The binding threshold of a Mie (6, 4) potential in two dimensions

(a) A particle in two dimensions has H = −∇² + V with V = gP and P = 1/r⁶ − 1/r⁴ (ħ²/2m = 1). Enclose the coupling g* > 0 above which it has a negative level with angular momentum ℓ = 1.
(b) As in (a), with ℓ = 2.
(c) As in (a), with ℓ = 3.

Bounds are rounded outwards (lower ones down, upper ones up). Gaps and percentages come from the rounded numbers as printed.

(a) Writing ψ = re^(iθ)f(r) makes f a radial function in 4 dimensions, with ∇²f = f″ + 3f′/r and weight r³. For real W(r), integrating ‖f′ + Wf‖² by parts gives H = A†A + U, with A = d/dr + W and U = V + div W − W², where div W = W′ + 3W/r (it is enough to treat f that vanish near r = 0). As A†A ≥ 0, H ≥ inf U, and a number lies under U if the difference can be written with no negative term. If U ≥ 0 at some g, nothing binds there or at any smaller g.

At g = 8, W = 2/r − 2/r² has
  div W = 4/r² − 2/r³ and W² = 4/r² − 8/r³ + 4/r⁴
  r⁶U = 6r³ − 12r² + 8 = (r − 4/3)²(6r + 4) + 8/9 ≥ 0
so g* ≥ 8.

At g = 31/2, W = 2/r − 1/(160r²) − 31/(8r³) has
  div W = 4/r² − 1/(160r³) and W² = 4/r² − 1/(40r³) − 396799/(25600r⁴) + 31/(640r⁵) + 961/(64r⁶)
  r⁶U = 3r³/160 − r²/25600 − 31r/640 + 31/64 = (r − 5/2)²(3r/160 + 31/400) + 83r²/5120 + 71r/320 ≥ 0
so g* ≥ 31/2.

Take f = φ = r⁵ e^(−3r). Averaging over the normalized φ², ⟨rⁿ⁺¹⟩/⟨rⁿ⟩ = (n + 14)/6, so ⟨1/r⁶⟩ = 27/715, ⟨1/r⁴⟩ = 54/715, ⟨1/r²⟩ = 3/13 and ⟨1/r⟩ = 6/13. Then
  kinetic = ⟨9 − 30/r + 25/r²⟩ = 9 − 180/13 + 75/13 = 12/13
  potential/g = ⟨−1/r⁴ + 1/r⁶⟩ = −54/715 + 27/715 = −27/715
so it binds once g > (12/13)/(27/715) = 220/9, and g* ≤ 220/9 < 24.5.

So 15.5 ≤ g* ≤ 24.5, a gap of 56% of g* itself. Numerically (uncertified) g* ≈ 16.00. On the same scale the lower bounds 8.0 and 15.5 miss it by 50% and 3.1%, and the upper by 53%.

(b) Writing ψ = r²e^(2iθ)f(r) makes f a radial function in 6 dimensions, with ∇²f = f″ + 5f′/r and weight r⁵. For real W(r), integrating ‖f′ + Wf‖² by parts gives H = A†A + U, with A = d/dr + W and U = V + div W − W², where div W = W′ + 5W/r (it is enough to treat f that vanish near r = 0).

At g = 18, W = 3/r − 2/r² has
  div W = 12/r² − 6/r³ and W² = 9/r² − 12/r³ + 4/r⁴
  r⁶U = 3r⁴ + 6r³ − 22r² + 18 = (r − 4/3)²(3r² + 14r + 10) + 16r/9 + 2/9 ≥ 0
so g* ≥ 18.

At g = 35, W = 4/r − 1/(4r²) − 11/(2r³) has
  div W = 16/r² − 3/(4r³) − 11/r⁴ and W² = 16/r² − 2/r³ − 703/(16r⁴) + 11/(4r⁵) + 121/(4r⁶)
  r⁶U = 5r³/4 − 33r²/16 − 11r/4 + 19/4 = (r − 3/2)²(5r/4 + 19/16) + (1/2)(r − 2)² + 5/64 ≥ 0
so g* ≥ 35.

Take f = φ = r⁴ e^(−3r). Averaging over the normalized φ², ⟨rⁿ⁺¹⟩/⟨rⁿ⟩ = (n + 14)/6, so ⟨1/r⁶⟩ = 27/715, ⟨1/r⁴⟩ = 54/715, ⟨1/r²⟩ = 3/13 and ⟨1/r⟩ = 6/13. Then
  kinetic = ⟨9 − 24/r + 16/r²⟩ = 9 − 144/13 + 48/13 = 21/13
  potential/g = ⟨−1/r⁴ + 1/r⁶⟩ = −54/715 + 27/715 = −27/715
so it binds once g > (21/13)/(27/715) = 385/9, and g* ≤ 385/9 < 42.8.

So 35.0 ≤ g* ≤ 42.8, a gap of 22% of g* itself. Numerically (uncertified) g* ≈ 36.00. On the same scale the lower bounds 18.0 and 35.0 miss it by 50% and 2.8%, and the upper by 19%.

(c) Writing ψ = r³e^(3iθ)f(r) makes f a radial function in 8 dimensions, with ∇²f = f″ + 7f′/r and weight r⁷. For real W(r), integrating ‖f′ + Wf‖² by parts gives H = A†A + U, with A = d/dr + W and U = V + div W − W², where div W = W′ + 7W/r (it is enough to treat f that vanish near r = 0).

At g = 32, W = 3/r has
  div W = 18/r² and W² = 9/r²
  r⁶U = 9r⁴ − 32r² + 32 = 8(r² − 2)² + r⁴ ≥ 0
so g* ≥ 32.

At g = 44, W = 5/r − 4/r² has
  div W = 30/r² − 20/r³ and W² = 25/r² − 40/r³ + 16/r⁴
  r⁶U = 5r⁴ + 20r³ − 60r² + 44 = r(r − 4/3)²(5r + 100/3) + 20(r − 40/27)² + 76/729 ≥ 0
so g* ≥ 44.

At g = 62, W = 6/r − 1/(2r²) − 7/r³ has
  div W = 36/r² − 5/(2r³) − 28/r⁴ and W² = 36/r² − 6/r³ − 335/(4r⁴) + 7/r⁵ + 49/r⁶
  r⁶U = 7r³/2 − 25r²/4 − 7r + 13 = (r − 5/3)²(7r/2 + 17/12) + 4(r − 3/2)² + 7/108 ≥ 0
so g* ≥ 62.

Take f = (1 − 2r)φ with φ = r⁴ e^(−5r). Averaging over the normalized φ², ⟨rⁿ⁺¹⟩/⟨rⁿ⟩ = (n + 16)/10, so ⟨1/r⁶⟩ = 2500/9009, ⟨1/r⁵⟩ = 2500/9009, ⟨1/r⁴⟩ = 250/819, ⟨1/r³⟩ = 100/273, ⟨1/r²⟩ = 10/21, ⟨1/r⟩ = 2/3, ⟨r⟩ = 8/5 and ⟨r²⟩ = 68/25. Then
  kinetic = ⟨100r² − 300r + 305 − 120/r + 16/r²⟩ = 272 − 480 + 305 − 80 + 160/21 = 517/21
  potential/g = ⟨−4/r² + 4/r³ + 3/r⁴ − 4/r⁵ + 1/r⁶⟩ = −40/21 + 400/273 + 250/273 − 10000/9009 + 2500/9009 = −1070/3003
so it binds once g > (517/21)/(1070/3003) = 73931/1070, and g* ≤ 73931/1070 < 69.1.

So 62.0 ≤ g* ≤ 69.1, a gap of 11% of g* itself. Numerically (uncertified) g* ≈ 64.00. On the same scale the lower bounds 32.0, 44.0 and 62.0 miss it by 50%, 31% and 3.1%, and the upper by 8.0%.